Positive kernels for the spin-3/2 chain with Ising couplings 1/r² and a transverse field

Each site n ∈ ℤ has a spin Sₙ of length 3/2 (ħ = 1), and

H = Σₙ Σᵣ J(r) SˣₙSˣₙ₊ᵣ + Σₙ [−3 Sᶻₙ],

with J(r) = 1/r² for every r ≥ 1. Bound the ground-state energy per site, e, with no cut-off on the range.

Bounds are rounded outwards (lower ones down, upper ones up), and each term of a lower bound is rounded down. Gaps and percentages come from the printed numbers.

For a block of ℓ adjacent spins with total spin T, let Q(ℓ) = (Tˣ)² ≥ 0. Summed over positions, it holds each pair at distance r < ℓ with weight 2(ℓ − r), and each (Sˣₙ)² with weight ℓ. Since J = 1, 1/4, 1/9, 1/16, 1/25, 1/36, … is convex, the numbers a(ℓ) = [J(ℓ − 1) − 2J(ℓ) + J(ℓ + 1)]/2 are positive: a(4) = 47/3600, a(5) = 37/7200, a(6) ≈ 0.00243, a(7) ≈ 0.00129, …. Per site, the sum of a(ℓ)Q(ℓ) over ℓ ≥ 4 is ½G(0) (Sˣₙ)² + Σᵣ G(r) SˣₙSˣₙ₊ᵣ, where G equals J for r ≥ 3 and continues inwards along a straight line, G(2) = 23/144, G(1) = 5/24 and G(0) = 37/144. G is called a positive kernel because this operator is nonnegative. Odd blocks have half-integer spin and Q ≥ 1/4, so it is even at least (1/4)[a(5) + a(7) + …] ≥ 0.0018.

Taking that operator out of H leaves J − G = 19/24 at r = 1 and 13/144 at r = 2, the short-range terms, and the self-energy −(37/288) (Sˣₙ)². This is the sum of the translates of

K = (19/48) (Sˣ₁Sˣ₂ + Sˣ₂Sˣ₃) + (13/144) Sˣ₁Sˣ₃ − Sᶻ₁ − Sᶻ₂ − Sᶻ₃ − (37/864) [(Sˣ₁)² + (Sˣ₂)² + (Sˣ₃)²],

and so at least K's lowest level per site. The sectors of K begin at −4.7054 for even parity of the number of steps down from all spins up and −4.184 for odd. So e ≥ −4.7054 + 0.0018 = −4.7036.

A matrix-product state of bond dimension 24, with blocks of over 49 spins bounded piecewise by Cauchy–Schwarz, gives e ≤ −4.594. It has ⟨Q(4)⟩ = 2.24, ⟨Q(5)⟩ = 2.71, ⟨Q(6)⟩ = 3.17, ⟨Q(7)⟩ = 3.63 and ⟨Q(12)⟩ = 5.94. Its Σ a(ℓ)[⟨Q(ℓ)⟩ − min Q(ℓ)] over 4 ≤ ℓ ≤ 49 is 0.067, which is 61% of the gap from −4.594 down to −4.7036.

Below, couplings that fit in a cluster are bounded by minimizing over density matrices with equal left and right marginals. The longer ones are each set to their least value, −2.25 J(r), or absorbed in a kernel that equals J at those distances. It is the straight line, or an optimized one that may hold any squares of weighted sums of 25 adjacent spins and reweight the odd blocks. A gap is the distance to −4.594 as a fraction of |e| ≈ 4.594.

spins | ΣJ beyond the cluster | bond by bond | gap | straight line | gap | optimized | gap | its time
3 | 0.39 | −5.512 | 20% | −4.668 | 1.6% | −4.657 | 1.4% | 0.09 s
4 | 0.28 | −5.255 | 14% | −4.640 | 1.0% | −4.632 | 0.83% | 2 s

Altogether −4.632 ≤ e ≤ −4.594. The lower bound comes from the table's optimized entry for four spins, by a separate certificate that is not printed. On four spins the optimized kernel leaves a gap of 0.038, 17 times smaller than the 0.661 from bounding far bonds one by one. The kernels there, and the uncertified means of SˣₙSˣₙ₊ᵣ, are:

r | J | straight-line G | optimized G | mean with the optimized G | in the trial state
0 | – | 0.153 | 0.113 | – | –
1 | 1.0 | 0.130 | 0.090 | −0.216 | −0.212
2 | 0.25 | 0.108 | 0.071 | 0.074 | 0.038
3 | 0.11 | 0.085 | 0.072 | −0.216 | −0.017